Where are the electrons of Fe⁷⁺?

Fe⁷⁺ (potassium-like iron) has 19 electrons and a fixed nucleus, with H = Σᵢ(−½∇ᵢ² − 26/rᵢ) + W (continuum, nonrelativistic, atomic units), where W sums 1/rᵢⱼ over 171 pairs. Let n count the electrons within R of the nucleus. Bound ⟨n⟩ in an exact ground state, of energy E, for R = 0.085, 0.4 and 1.1 bohr.

Bounds are rounded outwards (lower ones down, upper ones up). The gap and percentages come from the printed numbers.

The Hartree–Fock determinant [Ar] 3d ²D gives E ≤ −1247.6. So for any number t, a lower bound L on H + tn gives, in the ground state, t⟨n⟩ ≥ L − E ≥ L + 1247.6. Smearing the 19 electrons to Gaussians of width s lowers their repulsion, and their difference from a screening charge (charges q shaped like exp(−r²/a²)) has a positive Coulomb energy. Dropping that square gives Onsager's inequality W ≥ Σᵢu(rᵢ) − D, with u(r) = maxₛ[Σq erf(r/√(a² + s²))/r − 1/(√(2π)s)] and D = ΣΣqq′/√(π(a² + a′²)). That leaves independent electrons, whose lowest levels we add up. At t = 0, (q, a) = (1.7, 0.058), (5.6, 0.17), (4.8, 0.41), (6.9, 0.78) gives D ≤ 404.57 (the unrounded sum of self-energies near 19.9, 73.6, 22.4, 24.4 and cross terms near 59.8, 22.2, 16.9, 68.3, 54.6, 42.4). At a few radii, with one term for each Gaussian and the smeared electron's self-energy last, adding the terms as rounded:

r | best s | u(r) | screened charge 26 − ru
0.05 | 0.046 | 22.5 + 34.9 + 13.1 + 10.0 − 8.7 = 71.8 | 22.4
0.1 | 0.062 | 15.4 + 31.7 + 12.8 + 9.9 − 6.4 = 63.4 | 19.7
0.2 | 0.098 | 8.4 + 23.8 + 11.9 + 9.7 − 4.1 = 49.7 | 16.1
0.5 | 0.22 | 3.39 + 11.08 + 8.37 + 8.52 − 1.81 = 29.55 | 11.2
1 | 0.42 | 1.70 + 5.59 + 4.72 + 6.14 − 0.95 = 17.20 | 8.8
2 | 0.93 | 0.85 + 2.79 + 2.39 + 3.38 − 0.43 = 8.98 | 8.0

Lower bounds on the filled levels of −½∇² − 26/r + u are 1s² −267.88, 2s² −37.69, 2p⁶ −33.94, 3s² −9.27, 3p⁶ −8.06, 3d −6.01, so E ≥ −887.69 − 404.57 ≥ −1292.3. That gap, 44.7 or 3.6% of the upper bound's size, gets divided by t, so t can't be small, while a large t distorts the atom.

The term tn is a barrier of radius R for t > 0, which bounds the count from below, and a well for t < 0, which bounds it from above. The screening is refitted each time. The table has the best t tried from a round series, and, if that gives information, a smaller and a larger one.

R | t | L | count
0.085 | 70 | −1156.6 | ≥ 1.3
0.085 | 150 | −1019.1 | ≥ 1.5
0.085 | 300 | −828.3 | ≥ 1.3
0.085 | −70 | −1443.5 | ≤ 2.8
0.085 | −150 | −1642.0 | ≤ 2.7
0.085 | −300 | −2133.3 | ≤ 3.0
0.4 | 15 | −1145.3 | ≥ 6.8
0.4 | 30 | −1010.6 | ≥ 7.9
0.4 | 70 | −828.8 | ≥ 5.9
0.4 | −10 | −1396.1 | ≤ 14.9
0.4 | −20 | −1511.8 | ≤ 13.3
0.4 | −50 | −1977.9 | ≤ 14.7
1.1 | 5 | −1206.4 | ≥ 8.2
1.1 | 10 | −1136.8 | ≥ 11.0
1.1 | 20 | −1029.8 | ≥ 10.8
1.1 | −300 | −6980.0 | ≤ 19.2 (no information)

For the barrier of height 30 and radius 0.4, (q, a) = (1.7, 0.061), (4.3, 0.18), (5, 0.46), (7.9, 0.91) gives D ≤ 323.76 and, per electron, the lower bounds 1s² −248.57, 2s² −19.45, 2p⁶ −15.06, 3s² −7.69, 3p⁶ −6.56, 3d −5.68, so H + tn ≥ −686.82 − 323.76 ≥ −1010.6. Hence ⟨n⟩ ≥ (−1010.6 + 1247.6)/30 ≥ 7.9. Keeping the screening of t = 0 would give only 7.5.

For the well of depth 20 and radius 0.4, (q, a) = (1.7, 0.058), (5.5, 0.18), (8.3, 0.34), (3.5, 0.69) gives D ≤ 493.46 and, per electron, the lower bounds 1s² −280.42, 2s² −49.94, 2p⁶ −46.40, 3s² −9.08, 3d⁷ −8.71, so H + tn ≥ −1018.25 − 493.46 ≥ −1511.8. Hence ⟨n⟩ ≤ (−1511.8 + 1247.6)/(−20) ≤ 13.3. Keeping the screening of t = 0 would give only 13.9.

Taking the best rows, and that the count lies between 0 and 19:

R | subshells with ⟨r⟩ < R | determinant's count | certified count | enclosed charge 26 − ⟨n⟩
0.085 | 1s | 2.0 | 1.5 to 2.7 | 23.3 to 24.5
0.4 | 1s 2s 2p | 9.9 | 7.9 to 13.3 | 12.7 to 18.1
1.1 | 1s 2s 2p 3s 3p 3d | 17.8 | 11.0 to 19.0 | 7.0 to 15.0

The intervals span 60%, 55% and 45% of the determinant's counts. On average at most 8.0 electrons lie beyond 1.1 bohr.